Hydrogen in a lens-shaped cavity and an electric field

Hard paraboloids keep an electron to r + z < 6 and r − z < 8, with H = −½∇² − 1/r + 0.2z, in atomic units. Enclose E, the lowest level with L_z = 1, in the 3D continuum.

Bounds are rounded outwards (lower ones down, upper ones up), as are the least and greatest ratios before they are added. Gaps come from the printed numbers.

The cavity runs from z = −4 to 3, so the free atom gives E ≥ −0.125 − 0.8.

With ξ = r + z, η = r − z and ψ = (x + iy) f(ξ)g(η), r(H − ε)ψ/ψ = α(ξ) + β(η) − 1, where
  αf = −ξf″ − 2f′ + (0.05ξ² − ½εξ)f,
  βg = −ηg″ − 2g′ + (−0.05η² − ½εη)g.
For positive f and g that vanish at the wall, min α + min β ≥ 1 proves E ≥ ε, and max α + max β ≤ 1 proves E ≤ ε, since (H − ε)ψ/ψ then has one sign (Barta). Put ξ = 6t in f and η = 8t in g, with derivatives in t from now on. When a quotient's numerator and denominator are expanded in t^j(1 − t)^(n − j), it is a weighted mean of the ratios of their coefficients.

At ε = −0.17:
  3αf = −0.5t f″ − f′ + (1.53t + 5.4t²)f, and a finite α needs f″(1) = −2f′(1),
  f = (1 − t)(18 − 34t + 28t² − 11t³ + 2t⁴) = 18 − 52t + 62t² − 39t³ + 13t⁴ − 2t⁵,
  α = (52 − 106.46t + 145.18t² − 170.76t³ + 134.37t⁴ − 56.34t⁵ + 10.8t⁶)/[3(18 − 34t + 28t² − 11t³ + 2t⁴)],
  with ratios 52/54 ≈ 0.9630, 205.54/222 ≈ 0.9259, 392.88/384 ≈ 1.0231, 385.36/363 ≈ 1.0616, 208.57/201 ≈ 1.0377, 60.54/63 ≈ 0.9610, 8.79/9 ≈ 0.9767.
  βg = −0.125t g″ − 0.25g′ + (0.68t − 3.2t²)g, and a finite β needs g″(1) = −2g′(1),
  g = (1 − t)(5 + 3t + 7t² − 2t³ − t⁴ − 9t⁵ + 5t⁶) = 5 − 2t + 4t² − 9t³ + t⁴ − 8t⁵ + 14t⁶ − 5t⁷,
  β = (0.5 + 0.9t − 2.96t² + 3.66t³ + 14.74t⁴ − 29.28t⁵ − 2.92t⁶ + 32.2t⁷ − 16t⁸)/(5 + 3t + 7t² − 2t³ − t⁴ − 9t⁵ + 5t⁶),
  with ratios 0.5/5 ≈ 0.1000, 4.9/43 ≈ 0.1140, 17.34/168 ≈ 0.1032, 32.8/383 ≈ 0.0856, 55.14/549 ≈ 0.1004, 66.58/492 ≈ 0.1353, 22.78/260 ≈ 0.0876, 8.32/72 ≈ 0.1156, 0.84/8 ≈ 0.1050.
Since 0.925 + 0.085 > 1, E ≥ −0.17.

At ε = −0.11:
  αf = −(1/6)t f″ − (1/3)f′ + (0.33t + 1.8t²)f,
  f = (1 − t)(29 − 55t + 47t² − 20t³ + 4t⁴) = 29 − 84t + 102t² − 67t³ + 24t⁴ − 4t⁵,
  α = (28 − 64.43t + 94.05t² − 103.49t³ + 78t⁴ − 34.68t⁵ + 7.2t⁶)/(29 − 55t + 47t² − 20t³ + 4t⁴),
  with ratios 28/29 ≈ 0.9655, 103.57/119 ≈ 0.8703, 191.9/207 ≈ 0.9271, 188.41/198 ≈ 0.9516, 107.53/111 ≈ 0.9687, 32.9/35 ≈ 0.9400, 4.65/5 ≈ 0.9300.
  βg = −0.125t g″ − 0.25g′ + (0.44t − 3.2t²)g,
  g = (1 − t)(3 + 4t + 3t² + t³ − 2t⁴ − 7t⁵ + 4t⁶) = 3 + t − t² − 2t³ − 3t⁴ − 5t⁵ + 11t⁶ − 4t⁷,
  β = (−0.25 + 1.82t − 4.34t² − 0.48t³ + 20.59t⁴ − 32.08t⁵ + 3.32t⁶ + 24.16t⁷ − 12.8t⁸)/(3 + 4t + 3t² + t³ − 2t⁴ − 7t⁵ + 4t⁶),
  with ratios −0.25/3 ≈ −0.0833, −0.18/28 ≈ −0.0064, 1.4/115 ≈ 0.0122, −2.3/271 ≈ −0.0085, −0.71/398 ≈ −0.0018, 8.38/363 ≈ 0.0231, −8.06/194 ≈ −0.0415, −0.78/54 ≈ −0.0144, −0.06/6 ≈ −0.0100.
Since 0.969 + 0.024 < 1, E ≤ −0.11.

Polynomials fitted to flatten α and β do better, and are checked exactly. Numerical solutions guide the fits and each ε. The ranges are taken at ε ≈ E, and gaps are relative to the free level's binding 1/8. Degree 2 gave no enclosure.
degree | range of α | range of β | lower | upper | relative gap | seconds
3 | 0.42 | 1.2 | −0.67 | 0.03 | 5.6 | 0.2
4 | 0.088 | 0.20 | −0.21 | −0.08 | 1.0 | 0.2
6 | 0.0060 | 0.025 | −0.146 | −0.133 | 0.10 | 0.2
8 | 4.0e-5 | 0.0014 | −0.13968 | −0.13914 | 0.0043 | 0.2
11 | 5.2e-8 | 6.7e-6 | −0.1394113 | −0.1394086 | 2.2e-5 | 0.2
15 | 6.9e-12 | 1.5e-9 | −0.13940991001 | −0.13940990940 | 4.9e-9 | 0.3
α and β approach the separation constants 0.9517 and 0.0483 (uncertified).

Varying the coefficient of z:
coefficient of z | lower | upper
−0.2 | 0.04569 | 0.04570
0 | 0.02997 | 0.02998
0.2 | −0.13941 | −0.13940
0.4 | −0.43728 | −0.43727
E is concave in that coefficient, so at 0.2 the chords give −1.49 ≤ ⟨z⟩ ≤ −0.84.